The order of the low levels of Li₂H₂⁶⁺ (square, R = 1.25 bohr)

Two electrons move in the continuum around fixed nuclei: Li(1), H(1), Li(2) and H(2) go round a square of side R, where R = 1.25. In atomic units Ĥ = h₁ + h₂ + 1/r₁₂, with h = −∇²/2 − 3/r_Li(1) − 1/r_H(1) − 3/r_Li(2) − 1/r_H(2). Energies omit the nuclear repulsion, 4·3/1.25 + 1/1.7678 + 9/1.7678 ≈ 15.257. The point group is D2h, with Li(1) at (0.88, 0, 0), H(1) at (0, 0.88, 0), Li(2) at (−0.88, 0, 0) and H(2) at (0, −0.88, 0). Levels are numbered 1¹Ag, 2¹Ag, … in each sector. How much of their order can be proved?

Bounds are rounded outwards (lower ones down, upper ones up). Gaps come from the printed numbers.

The states of h below −1.63 are counted by the eigenvalues above 1 of its Birman–Schwinger kernel. Expanding that in 2024 Sturmians, with a bound on the rest, shows that eigenvalue number 28 is at most 0.967, so there are only 27: 7×ag + 5×b₃u + 4×b₂u + 4×b₁u + 2×b₁g + 2×b₂g + 2×b₃g + au. Gaussian orbitals |i⟩ approximate those, and 2×b₂u + 2×b₁u + 2×b₃u + 3×ag + b₁g + b₂g + b₃g more allow for correlation. Bounds on their residuals prove h ≥ Σ eᵢ|i⟩⟨i| − 1.63(1 − P), where P projects on all 39. These are the main ones used below, with their radius about the centre of charge, their mean inverse distance from each kind of centre (which shows where they sit) and their e:

orbital | √⟨r²⟩ | ⟨1/r_Li(1)⟩ | ⟨1/r_H(1)⟩ | e
1ag | 0.942 | 1.68 | 0.89 | −8.110
1b₃u | 1.02 | 1.87 | 0.80 | −7.638
1b₂u | 1.20 | 0.81 | 1.17 | −4.880
2ag | 1.11 | 1.15 | 1.06 | −4.734
1b₁u | 1.3 | 0.80 | 0.76 | −4.270
3ag | 1.8 | 0.70 | 0.67 | −3.530
1b₁g | 1.6 | 0.77 | 0.72 | −3.408
2b₃u | 2.1 | 0.70 | 0.52 | −3.094

Without repulsion a configuration has its bare energy, the sum of its e. A state with an electron outside P is only known to lie above −8.110 − 1.63 = −9.740, a ceiling on every bound from these orbitals. Bazley's projection restores part of the repulsion: by Cauchy–Schwarz, 1/r₁₂ is at least the operator that is (Q r₁₂ Q)⁻¹ on a set Q of configurations and 0 elsewhere, so that replacement lowers every level. Here Q holds all 1521 products, and the true Ĥ in the same space gives upper bounds (25 s). Each gap is relative to the level's distance below the one-electron ion at −8.106.

level | leading configuration (uncertified) | its bare energy | lower | upper | gap
1¹Ag | (1ag)² 82% | −8.110 − 8.110 = −16.220 | −15.318 | −15.293 | 0.35%
1³B₃u | 1ag 1b₃u over 99% | −8.110 − 7.638 = −15.748 | −15.130 | −15.118 | 0.17%
1¹B₃u | 1ag 1b₃u 96% | −8.110 − 7.638 = −15.748 | −14.189 | −14.045 | 2.4%
2¹Ag | (1b₃u)² 79% | −7.638 − 7.638 = −15.276 | −13.982 | −13.852 | 2.3%
1³B₂u | 1ag 1b₂u 99% | −8.110 − 4.880 = −12.990 | −12.265 | −12.250 | 0.36%
1¹B₂u | 1ag 1b₂u 97% | −8.110 − 4.880 = −12.990 | −12.152 | −12.119 | 0.82%
1³Ag | 1ag 2ag 99% | −8.110 − 4.734 = −12.844 | −12.051 | −12.027 | 0.61%
3¹Ag | 1ag 2ag 93% | −8.110 − 4.734 = −12.844 | −11.837 | −11.740 | 2.7%
1³B₁g | 1b₃u 1b₂u 98% | −7.638 − 4.880 = −12.518 | −11.788 | −11.771 | 0.46%
1¹B₁g | 1b₃u 1b₂u 95% | −7.638 − 4.880 = −12.518 | −11.777 | −11.754 | 0.63%
1³B₁u | 1ag 1b₁u 98% | −8.110 − 4.270 = −12.380 | −11.681 | −11.667 | 0.39%
2³B₃u | 1b₃u 2ag 98% | −7.638 − 4.734 = −12.372 | −11.616 | −11.592 | 0.69%
1¹B₁u | 1ag 1b₁u 96% | −8.110 − 4.270 = −12.380 | −11.595 | −11.567 | 0.81%
2¹B₃u | 1b₃u 2ag 93% | −7.638 − 4.734 = −12.372 | −11.387 | −11.289 | 3.1%
1³B₂g | 1b₃u 1b₁u 93% | −7.638 − 4.270 = −11.908 | −11.219 | −11.206 | 0.42%
1¹B₂g | 1b₃u 1b₁u 86% | −7.638 − 4.270 = −11.908 | −11.219 | −11.203 | 0.52%
2³Ag | 1ag 3ag 96% | −8.110 − 3.530 = −11.640 | −11.065 | −11.054 | 0.37%
4¹Ag | 1ag 3ag 92% | −8.110 − 3.530 = −11.640 | −11.004 | −10.980 | 0.84%
2³B₁g | 1ag 1b₁g 96% | −8.110 − 3.408 = −11.518 | −10.854 | −10.832 | 0.81%
2¹B₁g | 1ag 1b₁g 92% | −8.110 − 3.408 = −11.518 | −10.789 | −10.739 | 1.9%
3¹B₃u | 1ag 2b₃u 58% | −8.110 − 3.094 = −11.204 | −10.755 | −10.744 | 0.42%
3³B₃u | 1ag 2b₃u 68% | −8.110 − 3.094 = −11.204 | −10.741 | −10.731 | 0.38%

The same calculation puts every other level at −10.685 or above, so exactly 12·1 + 10·3 = 42 states lie lower, counting each level's spin and spatial degeneracy. The proved order is 1¹Ag < 1³B₃u < 1¹B₃u < 2¹Ag < 1³B₂u < 1¹B₂u < 1³Ag < {3¹Ag, 1³B₁g, 1¹B₁g} < 1³B₁u < {2³B₃u, 1¹B₁u} < 2¹B₃u < {1³B₂g, 1¹B₂g} < 2³Ag < 4¹Ag < 2³B₁g < {2¹B₁g, 3¹B₃u, 3³B₃u}, with chains of overlapping enclosures in braces. Within braces, 3¹B₃u lies below 3³B₃u.

Separate Temple–Lehmann bounds with correlated Gaussians narrow 1¹Ag to [−15.294927, −15.294900], 1³B₃u to [−15.1189247, −15.1189056], 1¹B₃u to [−14.0560796, −14.0559891] and 2¹Ag to [−13.861936, −13.861873].

Where one configuration makes up at least half of both a triplet and a singlet of the same symmetry, the best of these enclosures test Hund's rule. The means are those of the pure configuration in each spin:

configuration | levels | ⟨r₁₂⟩ | ⟨1/r₁₂⟩ | singlet − triplet | lower level
1ag 1b₃u | 1³B₃u, 1¹B₃u | 1.72, 0.743 | 0.629, 1.84 | [1.0628260, 1.0629356] | triplet
1ag 1b₂u | 1³B₂u, 1¹B₂u | 1.51, 1.34 | 0.758, 0.930 | [0.098, 0.146] | triplet
1ag 2ag | 1³Ag, 3¹Ag | 1.38, 1.30 | 0.833, 1.13 | [0.190, 0.311] | triplet
1b₃u 1b₂u | 1³B₁g, 1¹B₁g | 1.49, 1.47 | 0.769, 0.832 | [−0.006, 0.034] | undecided
1ag 1b₁u | 1³B₁u, 1¹B₁u | 1.57, 1.43 | 0.741, 0.885 | [0.072, 0.114] | triplet
1b₃u 2ag | 2³B₃u, 2¹B₃u | 1.51, 1.26 | 0.793, 1.13 | [0.205, 0.327] | triplet
1b₃u 1b₁u | 1³B₂g, 1¹B₂g | 1.56, 1.53 | 0.749, 0.820 | [−0.013, 0.016] | undecided
1ag 3ag | 2³Ag, 4¹Ag | 1.90, 1.86 | 0.622, 0.734 | [0.050, 0.085] | triplet
1ag 1b₁g | 2³B₁g, 2¹B₁g | 1.72, 1.68 | 0.701, 0.797 | [0.043, 0.115] | triplet
1ag 2b₃u | 3³B₃u, 3¹B₃u | 2.12, 2.10 | 0.573, 0.654 | [−0.024, −0.003] | singlet